The best order of 5 unequal parallel dipoles in a linear harmonic trap

5 classical particles move on the x axis: 2 of kind A (moment q = 2, trap energy x²), 2 of kind B (moment q = 6, trap energy 3x²) and 1 of kind C (moment q = 9, trap energy 4.5x²). A pair at distance r adds qq′/r³. Find the order in the ground state, and enclose its energy E₀.

Bounds, including the cost of other orders, are rounded outwards (lower ones down, upper ones up), and the closest rival's energy down and its slack up. Percentages come from the printed bounds.

Clusters first. Write each trap energy as kx²/2. The k total 25, so Lagrange's identity bounds the trap energy below by Σ_pairs kk′r²/50, and each pair can be minimized alone.
pair | number | energy | best r | minimum
AA | 1 | (2/25)r² + 4/r³ | 2.371 | 0.7498
AB | 4 | (6/25)r² + 12/r³ | 2.371 | 2.2495
AC | 2 | (9/25)r² + 18/r³ | 2.371 | 3.3742
BB | 1 | (18/25)r² + 36/r³ | 2.371 | 6.7485
BC | 2 | (27/25)r² + 54/r³ | 2.371 | 10.1227
So E₀ ≥ 43.49. The sum of a triple's three such pair energies has the minimum (certified as below) ABA 6.163 (×2), ACA 8.461 (×1), ABB 13.683 (×2), ACB 18.382 (×4), BCB 34.214 (×1). Each pair lies in 3 triples, and dividing the total by 3 gives E₀ ≥ 51.96. The 5 clusters of 4, divided by 3, give 60.83.

In a fixed order each pair energy is convex in x′ − x, so it lies above its tangent at trial positions, a constant force 3qq′/r⁴. The particles then decouple. With G the net force on one from the others, minimizing kx²/2 − Gx gives E ≥ E_trial − Σ (kx − G)²/(2k) for that whole order. Take ABCBA at −3.33, −1.78, 0, 1.78, 3.33. For each later particle, a row gives the distance, the pair energy and the force on that particle.
A₁ | 1.55, 3.22245, 6.237 | 3.33, 0.48746, 0.439 | 5.11, 0.08993, 0.053 | 6.66, 0.01354, 0.006
B₂ | 1.78, 9.57489, 16.137 | 3.56, 0.79791, 0.672 | 5.11, 0.08993, 0.053
C₃ | 1.78, 9.57489, 16.137 | 3.33, 0.48746, 0.439
B₄ | 1.55, 3.22245, 6.237
particle | G | kx | slack
A₁ | −6.735 | −6.66 | 0.0014
B₂ | −10.625 | −10.68 | 0.00025
C₃ | 0 | 0 | 0
B₄ | 10.625 | 10.68 | 0.00025
A₅ | 6.735 | 6.66 | 0.0014
The rows' pair energies sum to 3.81338 + 10.46273 + 10.06235 + 3.22245, and the trap adds 41.18820. The minimum for ABCBA is therefore in [68.7458, 68.7492].

trial for ABCBA | lower | upper | gap/E₀
equal spacing 1.7 from −3.4, matched to the equilibrium | 61.7 | 69.4 | 11%
equilibrium rounded to 0.1 | 67.7 | 68.9 | 1.7%
equilibrium rounded to 0.01 | 68.7458 | 68.7492 | 0.0049%
equilibrium rounded to 0.001 | 68.748795 | 68.748811 | 2.3×10⁻⁵%
Measured from the final upper bound, the cluster bounds leave 37%, 24% and 12%.

The closest rival, ABBCA, taken at −3.41, −1.87, −0.26, 1.47, 3.2, has the unbalanced forces −0.048, 0.19, −0.337, 0.224, −0.06, so it can't go below its energy less its slack, 70.487 − 0.017 = 70.47. Certifying all 16 orders (up to reflection) at their equilibria, in interval arithmetic, took 0.03 s.
rank | order | spacings | E, at least
1 | ABCBA | 1.55, 1.78, 1.78, 1.55 | 68.748808
2 | ABBCA | 1.54, 1.61, 1.73, 1.73 | 70.48
3 | AABCB | 1.17, 1.35, 1.73, 1.85 | 71.77
4 | AACBB | 1.19, 1.51, 1.72, 1.67 | 71.92
5 | ABCAB | 1.55, 1.77, 1.39, 1.31 | 73.27
6 | ABACB | 1.53, 1.25, 1.35, 1.84 | 74.32
7 | AABBC | 1.17, 1.34, 1.56, 1.76 | 75.14
8 | ACBAB | 1.72, 1.71, 1.24, 1.29 | 75.48
9 | ACABB | 1.71, 1.35, 1.21, 1.65 | 76.24
10 | ABBAC | 1.53, 1.58, 1.22, 1.37 | 77.84
11 | BACAB | 1.30, 1.38, 1.38, 1.30 | 77.91
12 | ABABC | 1.52, 1.23, 1.21, 1.74 | 78.18
13 | BAACB | 1.26, 0.94, 1.32, 1.83 | 80.25
14 | BABAC | 1.27, 1.22, 1.20, 1.36 | 83.11
15 | BAABC | 1.25, 0.93, 1.18, 1.72 | 84.37
16 | BBAAC | 1.63, 1.18, 0.91, 1.33 | 85.22
The first equilibrium's energy is at most 68.748809. So 68.748808 ≤ E₀ ≤ 68.748809, and the ground state is ABCBA. Any inequivalent order costs at least 1.7 more, about 2.5% of E₀.